A two-dimensional acceptor with heavy–light hole mixing

In effective atomic units H = ½p² + 0.25[(p_x² − p_y²)σ_x + 2p_xp_yσ_y] − ½σ_z − 1/r, with Pauli matrices σ for the two hole subbands. Enclose E, the second level with F_z = L_z + σ_z = −1, in the 2D continuum.

Bounds are rounded outwards (lower ones down, upper ones up), and each ε up to which W ≥ 0 is proved is rounded down. Gaps and percentages come from the printed numbers.

The bands' inverse masses are 0.5 and 1.5. At p = 0 the states σ_z = 1, −1 have energies −0.5 and 0.5, so the lowest edge is E₀ = −0.5. The kinetic energy is ½p·Gp for a 4×4 matrix G, whose symmetric choice has eigenvalues 0, 1 (×2) and 2. The momenta commute, so ½iε_abσ_z can be added to G_ab for free, which makes them 0.5 (×3) and 2.5.

The kinetic energy is at least 0.25p², and the sector's second Coulomb level has n = 3/2, so E ≥ −1/(2·0.5·1.5²) − 0.5 ≥ −0.94445.

To prove E ≥ ε, show that H − ε has at most one negative eigenvalue. For a share t of the kinetic energy, write H − ε = [t(p² + λ²)/2 − 1/r] + W. The bracket is diagonal in the Sturmians, which are Coulomb functions with the common exponent λ and ⟨1/r⟩ = 1. Its entries are tλn − 1, with n = radial nodes + |m| + ½, so only the first few are negative. W is a sum of squares ‖Xψ‖². Projecting each Xψ on a few Sturmians can only lower it, and leaves a finite matrix (Bazley–Fox).

Take t = 0.49, λ = 1.2 and ε = −0.85281, so that W = ½p·(G − 0.49)p + diag(0.00001, 1.00001). Drop the last term, which is positive. Let c₁ to c₁₀ be ψ's coefficients on (n, m, spin) = (1/2, 0, ↓), (3/2, 0, ↓), (5/2, 0, ↓), (5/2, −2, ↑), (7/2, 0, ↓), (7/2, −2, ↑), (9/2, 0, ↓), (9/2, −2, ↑), (11/2, 0, ↓), (11/2, −2, ↑). The bracket is nonnegative on all others, and on these it gives
  −0.706c₁² − 0.118c₂² + 0.47c₃² + 0.47c₄² + 1.058c₅² + 1.058c₆² + 1.646c₇² + 1.646c₈² + 2.234c₉² + 2.234c₁₀².
Projected on n ≤ 9/2, the term in p·(G − t)p adds
  0.1428(c₁ + (6/7)c₂ − (5/14)c₃ − 2.144c₄ − (1/2)c₅ − 1.342c₆ − (9/14)c₇ − 0.9965c₈ − (5/14)c₉ − 0.5074c₁₀)²
  + 0.2623(c₂ + (3/4)c₃ + (25√6/204)c₄ − (7/12)c₅ − 1.566c₆ − (3/4)c₇ − (25√10/68)c₈ − (5/12)c₉ − 0.5920c₁₀)²
  + 0.3443(c₃ + (25√6/153)c₄ + (5/9)c₅ + 0.2983c₆ − c₇ − (25√10/51)c₈ − (5/9)c₉ − 0.7893c₁₀)²
  + 0.02944(c₄ + 0.4228c₆ − 0.06343c₈ − 0.03230c₁₀)²
  + 0.3400(c₅ + (5√30/51)c₆ − c₉ − (5√210/51)c₁₀)²
  + 0.03370(c₆ + 0.4607c₈ − 0.07639c₁₀)²
  + 0.03318(c₈ + (√21/7)c₁₀)²
  + 0.01776(c₁₀)².
The sum has the diagonal −0.563, 0.249, 0.980, 1.23, 1.63, 2.13, 2.20, 3.01, 2.74, 3.30. Eliminating c₁₀ down to c₁ gives the pivots 3.30, 2.58, 2.82, 1.93, 2.01, 1.37, 1.17, 0.686, 0.031, −0.687. With only one negative pivot, E ≥ −0.85281.

Now every square is projected on n ≤ N + 1. The upper bound is Rayleigh–Ritz's on n ≤ N, with its own λ, and both are checked in interval arithmetic.
N | functions | λ | t | lower | upper | gap/binding | seconds, given λ
3/2 | 2 | 0.6 | 0.49 | −0.589 | 0.28 | 11 | 0.08
5/2 | 4 | 0.55 | 0.49 | −0.5859 | −0.5710 | 0.18 | 0.07
9/2 | 8 | 0.55 | 0.49 | −0.5833 | −0.5791 | 0.052 | 0.07
13/2 | 12 | 0.55 | 0.49 | −0.5823 | −0.58013 | 0.027 | 0.07
19/2 | 18 | 0.55 | 0.49 | −0.58173 | −0.58084 | 0.011 | 0.07
27/2 | 26 | 0.55 | 0.49 | −0.58141 | −0.580967 | 0.0055 | 0.06
39/2 | 38 | 0.55 | 0.49 | −0.58122 | −0.581001 | 0.0027 | 0.09
55/2 | 54 | 0.55 | 0.49 | −0.58112 | −0.581010 | 0.0014 | 0.07
79/2 | 78 | 0.55 | 0.49 | −0.581067 | −0.581014 | 6.5e-4 | 0.1
111/2 | 110 | 0.55 | 0.49 | −0.581042 | −0.581015 | 3.3e-4 | 0.2
159/2 | 158 | 0.55 | 0.49 | −0.581029 | −0.581015 | 1.7e-4 | 0.3
The binding energy obeys 0.081015 ≤ E₀ − E ≤ 0.081029, and relative gaps use its lower end. The earlier lower bounds fall short of the best upper one by 449% (heaviest mass) and 335% (the worked projection).

At N = 159/2 and λ = 0.55, a small t leaves more Sturmians with tλn < 1, and a large t makes W ≥ 0 fail sooner:
t | 1/(tλ) | W ≥ 0 is proved up to ε = | lower
0.05 | 36.4 | −0.50757 | −0.5838
0.1 | 18.2 | −0.51513 | −0.58129
0.3 | 6.06 | −0.54538 | −0.581058
0.49 | 3.71 | −0.57412 | −0.581029

The best Ritz function's moments (uncertified) are ⟨1/r⟩ ≈ 0.167, ⟨r⟩ ≈ 7.37, ⟨p²⟩ ≈ 0.181 and ⟨σ_z⟩ ≈ 0.995. The weights of abs(m) = 0 and 2 are 0.0026 and 0.9974.

Other levels, bounded the same way:
sector | level | lower | upper | level − E ≥ | ≤
F_z = 1 | 1 | −2.96637 | −2.96604 | −2.38536 | −2.38501
F_z = 0 | 1 | −0.761655 | −0.761642 | −0.180640 | −0.180613
F_z = 2 | 1 | −0.745966 | −0.745964 | −0.164951 | −0.164935
F_z = −1 | 1 | −2.11546 | −2.11499 | −1.53445 | −1.53396

Varying the coefficient of −σ_z:
coefficient of −σ_z | E₀ | binding at least | at most
0 | 0 | 0.31175 | 0.31187
0.25 | −0.25 | 0.083979 | 0.084007
0.5 | −0.5 | 0.081015 | 0.081029
1 | −1 | 0.079201 | 0.079233
2 | −2 | 0.041800 | 0.041815